A one-dimensional complex A₃B₃ with contact forces

The real line holds three bosons A of mass 5 and charge −1 and three bosons B of mass 4 and charge 6. H = Σpᵢ²/2mᵢ + Σgᵢⱼδ(xᵢ − xⱼ) over 15 pairs (ħ = 1), with the charges' products g(AA) = 1, g(AB) = −6 and g(BB) = 36. Is A₃B₃ stable, and where is the bottom E of its spectrum?

Decimal bounds are rounded outwards (lower ones down, upper ones up). Percentages come from the printed bounds.

A pair of reduced mass μ has the cusp exp(−κ|x|), with κ = −μg: κ(AA) = −1 × 5/2 = −5/2, κ(AB) = 6 × 20/9 = 40/3 and κ(BB) = −36 × 2 = −72. So AB is bound at −½ × 40/3 × 6 = −40.

Hall–Post: the internal kinetic energy is the sum of the pairs' relative ones with weights (mᵢ + mⱼ)/27, and each weight divides that pair's energy. Dropping the AA and BB repulsion leaves E ≥ −9 × 40/(1/3) = −1080.

Barta: E is at least the least Hψ/ψ of any positive ψ. The product ψ of the 15 cusps cancels every δ, and decays in each gap at the rate a = Σκ of the pairs spanning it. With vᵢ = −∂ᵢ ln ψ/mᵢ, the ten orderings up to reflection have
ordering | a | v | Hψ/ψ = −Σ½mv²
AAABBB | 35, 75, 120, −64, −104 | −7, −8, −9, 46, 10, −26 | −6269
AABABB | 35, 75, −247/3, −64, −104 | −7, −8, 118/3, −11/3, 10, −26 | −14887/3
AABBAB | 35, 75, −247/3, −287/3, −104 | −7, −8, 118/3, 10/3, 5/3, −26 | −42821/9
AABBBA | 35, 75, −247/3, −287/3, 35 | −7, −8, 118/3, 10/3, −98/3, 7 | −16967/3
ABAABB | 35, −287/3, −247/3, −64, −104 | −7, 98/3, −8/3, −11/3, 10, −26 | −34741/9
ABABAB | 35, −287/3, −247/3, −287/3, −104 | −7, 98/3, −8/3, 10/3, 5/3, −26 | −10967/3
ABABBA | 35, −287/3, −247/3, −287/3, 35 | −7, 98/3, −8/3, 10/3, −98/3, 7 | −40981/9
ABBAAB | 35, −287/3, −247/3, −287/3, −104 | −7, 98/3, −10/3, 8/3, 5/3, −26 | −10967/3
BAAABB | −104, −287/3, −247/3, −64, −104 | 26, −5/3, −8/3, −11/3, 10, −26 | −8887/3
BAABAB | −104, −287/3, −247/3, −287/3, −104 | 26, −5/3, −8/3, 10/3, 5/3, −26 | −24821/9
The least value, in AAABBB, proves E ≥ −6269. The rate between B and A₃B₂ is −104, so ψ is not normalizable and is no trial state.

The v need not be a gradient. Squaring ∂ᵢ + mᵢvᵢ proves E ≥ −max Σ½mv² whenever the separation speeds of two neighbours, before and after their exchange, add up to at least −2g: −2 for AA, 12 for AB and −72 for BB. The optimum rounds to this, with v reversed and negated in mirror images.
ordering | v | Σ½mv²
AAABBB | −1.79, −2.79, −3.79, 10.49, 0, 0 | 283.46095
AABABB | −4.76, −5.76, 3.83, 1.55, 7.36, −0.01 | 283.27145
AABBAB | −2.84, −3.84, 8.34, −5.19, 1, 3.95 | 283.7164
AABBBA | −2.81, −3.81, 8.26, 0, −5.03, 4.02 | 283.4885
ABAABB | −6.56, −1.64, 0.77, −0.23, 9.19, 0 | 283.4899
ABABAB | −7.76, −1.25, −1.43, 1.4, 3.98, 6.37 | 283.45605
ABABBA | −6.17, 0.57, 0.5, 6.5, −5.34, 4.27 | 283.5605
ABBAAB | −4.07, 5.1, −7.8, 1.37, 0.37, 5.63 | 283.54055
BAAABB | −6.81, 0.27, −0.73, −1.73, 9.54, 0 | 283.77215
BAABAB | −7.56, −2.07, −3.07, 2.93, 3.66, 6.49 | 283.4807
In ABBAAB, for instance, AB has 9.17 + 2.83 = 12 with BABAAB, BB has 2 × (−12.9) = −25.8, BA has 9.17 + 2.83 = 12 with ABABAB, AA has 2 × (−1) = −2 and AB has 5.26 + 6.74 = 12 with ABBABA. Hence E ≥ −283.77215.

For an upper bound, let the rate in a gap depend freely on the two groups that it separates: a = 13.4 for A–A₂B₃, 13.3 for B–A₃B₂, 53.9 for A₂–AB₃, 0.01 for AB–A₂B₂, 53.9 for B₂–A₃B, 495 for A₃–B₃ and 13.3 for A₂B–AB₂.
ordering | probability, rounded to sum to 1 | v | Σ½mv² | contacts Σga
AAABBB | under 0.0001 | −2.68, −8.1, −88.22, 110.275, 10.15, 3.325 | 44188 | 13.4 + 53.9 − 2970 + 1940.4 + 478.8 = −483.5
AABABB | under 0.0001 | −2.68, −8.1, 10.15, −8.12, 10.15, 3.325 | 781.0 | 13.4 − 323.4 − 79.8 − 323.4 + 478.8 = −234.4
AABBAB | under 0.0001 | −2.68, −8.1, 10.15, 3.3225, −2.658, 3.325 | 449.9 | 13.4 − 323.4 + 478.8 − 0.06 − 79.8 = 88.94
AABBBA | under 0.0001 | −2.68, −8.1, 10.15, 3.3225, −3.3475, 2.68 | 450.5 | 13.4 − 323.4 + 478.8 + 0.36 − 80.4 = 88.76
ABAABB | under 0.0001 | −2.68, 3.3475, −2.658, −8.12, 10.15, 3.325 | 451.0 | −80.4 − 0.06 + 13.3 − 323.4 + 478.8 = 88.24
ABABAB | 0.2500 | −2.68, 3.3475, −2.658, 3.3225, −2.658, 3.325 | 119.9 | −80.4 − 0.06 − 79.8 − 0.06 − 79.8 = −240.12
ABABBA | 0.2481 | −2.68, 3.3475, −2.658, 3.3225, −3.3475, 2.68 | 120.5 | −80.4 − 0.06 − 79.8 + 0.36 − 80.4 = −240.3
ABBAAB | 0.2500 | −2.68, 3.3475, −3.3225, 2.658, −2.658, 3.325 | 119.9 | −80.4 + 0.36 − 79.8 + 0.01 − 79.8 = −239.63
BAAABB | under 0.0001 | −3.325, 2.658, −2.658, −8.12, 10.15, 3.325 | 450.4 | −79.8 + 0.01 + 13.3 − 323.4 + 478.8 = 88.91
BAABAB | 0.2519 | −3.325, 2.658, −2.658, 3.3225, −2.658, 3.325 | 119.3 | −79.8 + 0.01 − 79.8 − 0.06 − 79.8 = −239.45
The unrounded entries give E ≤ −119.8717, and sums of 3, 8 and 24 such functions, which lack in–out correlation between identical particles, give −119.9346, −119.9390 and −119.9645 (1.4 s).

Against E ≤ −119.9645, relative gaps are 800% for Hall–Post, 5126% for Barta and 136% for the unrounded v, whose bound is −283.5411 (30 ms). Dropping the AA repulsion lowers that to −311.544. Dropping the BB repulsion lowers that to −511.400.

The same bound on the fragments gives thresholds of at least −219.0630 for B + A₃B₂, at least −183.1885 for AB + A₂B₂, at least −182.9794 for A + A₂B₃, at least −149.6629 for A₂B + AB₂, at least −119.8844 for B₂ + A₃B, at least −86.9270 for A₂ + AB₃ and 0 for A₃ + B₃. The upper bound is not below the value for B + A₃B₂, so stability is left open.